Density-matrix conditions for a 12-site piece of the triangular lattice in the attractive Hubbard model

The sites, with one orbital each, lie on a triangular grid:

 1   2
   3   4   5   6   7   8
 9  10      11      12

The 17 nearest-neighbour bonds are 1–2–…–8, 9–10, 1–3, 2–4, 3–9, 3–10, 4–10, 5–11, 6–11, 7–12 and 8–12. The Hamiltonian is H = −t Σ hᵢⱼ + U Σ nᵢ↑nᵢ↓, where hᵢⱼ = Σσ (c†ᵢσ cⱼσ + h.c.) hops along a bond. Here t = 1 and U = −4, so energies are in units of t.

We bound E₀, the lowest energy of this finite lattice model with 12 electrons and any spin, by minimizing ⟨H⟩ under conditions that every two-electron density matrix obeys. The dual solutions are verified in interval arithmetic.

Bounds are rounded outwards (lower ones down, upper ones up, after a tiny safety margin that can shift even round values). Gaps, gains and their percentages come from the printed numbers.

The one-electron levels are −3.307, −2.422, −1.783, −1, −0.301, 0.463, 1 (three times), 1.543, 1.693 and 2.114, so 12 free electrons close a shell below a gap of 0.537. The best determinant found gives E₀ ≤ −30.795 and a Lanczos vector of spin 0 over 853,776 determinants gives E₀ ≤ −32.474, a correlation energy of 1.679.

Averaged over spin rotations and the four permutations of the sites that preserve H, the one- and two-electron density matrices have 2415 distinct entries, which fix ⟨H⟩ and are tied by ⟨Σnᵢ⟩ = 12 and ⟨c†c(Σnᵢ − 12)⟩ = 0. Condition D asks for ⟨A†A⟩ ≥ 0 for every combination A of products cc, which gives blocks of 78 singlet and 66 triplet pairs. Alone, it lets all 66 electron pairs take the ground state of two electrons with the one-body terms divided by 11. That energy is at least −4.0315 for a singlet and −0.5209 for a triplet, so E₀ ≥ 66×(−4.0315) = −266.0790. This puts 5.88 electrons in one orbital.

Q does the same for c†c†, and G for c†c less a constant, with 144 charge and 144 spin operators. T1 and T2 ask for ⟨A†A + AA†⟩ ≥ 0 with A made of ccc or of c†cc, in which three-electron terms cancel. Here their terms lie on at most two sites or on one of the 24 connected triples. Symmetry splits the blocks further.

conditions | largest block | seconds | E₀ ≥ | gap/correlation energy
DQ | 49 | 3.1 | −264.001 | 13790%
DG | 86 | 12 | −33.383 | 54%
DQG | 86 | 11 | −33.017 | 32%
DQG + T1 | 107 | 12 | −32.947 | 28%
DQG + T2 terms within a bond | 86 | 11 | −33.007 | 32%
DQG + T2 terms on any two sites | 240 | 16 | −32.802 | 20%
DQG + T1 + T2 | 330 | 28 | −32.656 | 11%

The optima found violate the missing conditions by these lowest eigenvalues, for A with a unit vector of coefficients over distinct products of spin orbitals.

optimum | Q (singlet, triplet) | G (charge, spin) | T1 (spin ½, 3/2) | T2 (spin ½, 3/2)
D | −3.2, −3.2 | −19, −29 | −3.9, −3.8 | −29, −29
DQ | imposed | −0.46, −5.0 | −0.50, −0.50 | −5.0, −5.0
DG | −0.11, −0.041 | imposed | −0.051, −0.0051 | −0.12, −0.047
DQG | imposed | imposed | −0.037, −0.029 | −0.055, −0.033
DQG + T1 | imposed | imposed | imposed | −0.040, −0.026

A most violated T2 operator at the DQG optimum has 0.02%, 70.09% and 29.89% of its weight on one, two and three sites. Of the 0.361 that T1 and T2 gain together, T1 alone brings 19% and T2 within bonds 3%. Taking one block out of DQG lowers its unrounded bound by 230.984 for G's spin block, 0.157 for Q's singlets, 0.074 for G's charge block, 0.030 for D's singlets and 0.004 for Q's triplets, and by under 0.001 for D's triplets. Some of the uncertified optimal moments compare with the symmetry-averaged trial state's as follows.

moment | DQ | DQG | all five | trial state
⟨n₁⟩ | 1.000 | 1.248 | 1.266 | 1.283
⟨n₂⟩ | 1.000 | 0.792 | 0.753 | 0.683
⟨n₃⟩ | 1.000 | 0.643 | 0.604 | 0.568
⟨n₄⟩ | 1.000 | 1.229 | 1.271 | 1.349
⟨n₅⟩ | 1.000 | 0.882 | 0.875 | 0.807
⟨n₁↑n₁↓⟩ | 5.500 | 0.534 | 0.536 | 0.537
⟨n₂↑n₂↓⟩ | 5.500 | 0.294 | 0.264 | 0.223
⟨n₃↑n₃↓⟩ | 5.500 | 0.205 | 0.167 | 0.143
⟨n₄↑n₄↓⟩ | 5.500 | 0.501 | 0.511 | 0.547
⟨n₅↑n₅↓⟩ | 5.500 | 0.340 | 0.326 | 0.289
⟨h₁₂⟩ | 0.000 | 0.987 | 1.021 | 1.089
⟨h₁₃⟩ | 0.000 | 0.800 | 0.799 | 0.808
⟨h₂₃⟩ | 0.000 | 0.697 | 0.704 | 0.698
⟨h₂₄⟩ | 0.000 | 0.737 | 0.729 | 0.713
⟨h₃₄⟩ | 0.000 | 0.557 | 0.559 | 0.557
⟨S₁·S₂⟩ | 0.000 | −0.062 | −0.067 | −0.076
⟨S₁·S₃⟩ | 0.000 | −0.040 | −0.046 | −0.049
⟨S₂·S₃⟩ | 0.000 | −0.032 | −0.038 | −0.040
⟨S₂·S₄⟩ | 0.000 | −0.035 | −0.040 | −0.041
natural occupation 5 | 1.000 | 1.747 | 1.730 | 1.761
natural occupation 6 | 1.000 | 1.207 | 1.225 | 1.344
natural occupation 7 | 1.000 | 0.417 | 0.415 | 0.392
natural occupation 8 | 1.000 | 0.387 | 0.407 | 0.355

As U varies, the first three rungs give these lower bounds.

U | best determinant | trial spin | E₀ ≤ | DQ | DG | DQG | last gap/correlation energy
−4 | −30.795 | 0 | −32.474 | −264.001 | −33.383 | −33.017 | 32%
1 | −13.628 | 0 | −13.837 | −14.543 | −13.937 | −13.894 | 27%
2 | −10.629 | 0 | −11.395 | −13.195 | −11.788 | −11.650 | 33%
4 | −6.120 | 0 | −7.714 | −11.474 | −8.838 | −8.608 | 56%
8 | −3.210 | 0 | −4.331 | −9.491 | −5.695 | −5.464 | 101%
16 | −1.619 | 0 | −2.274 | −7.345 | −3.179 | −3.063 | 120%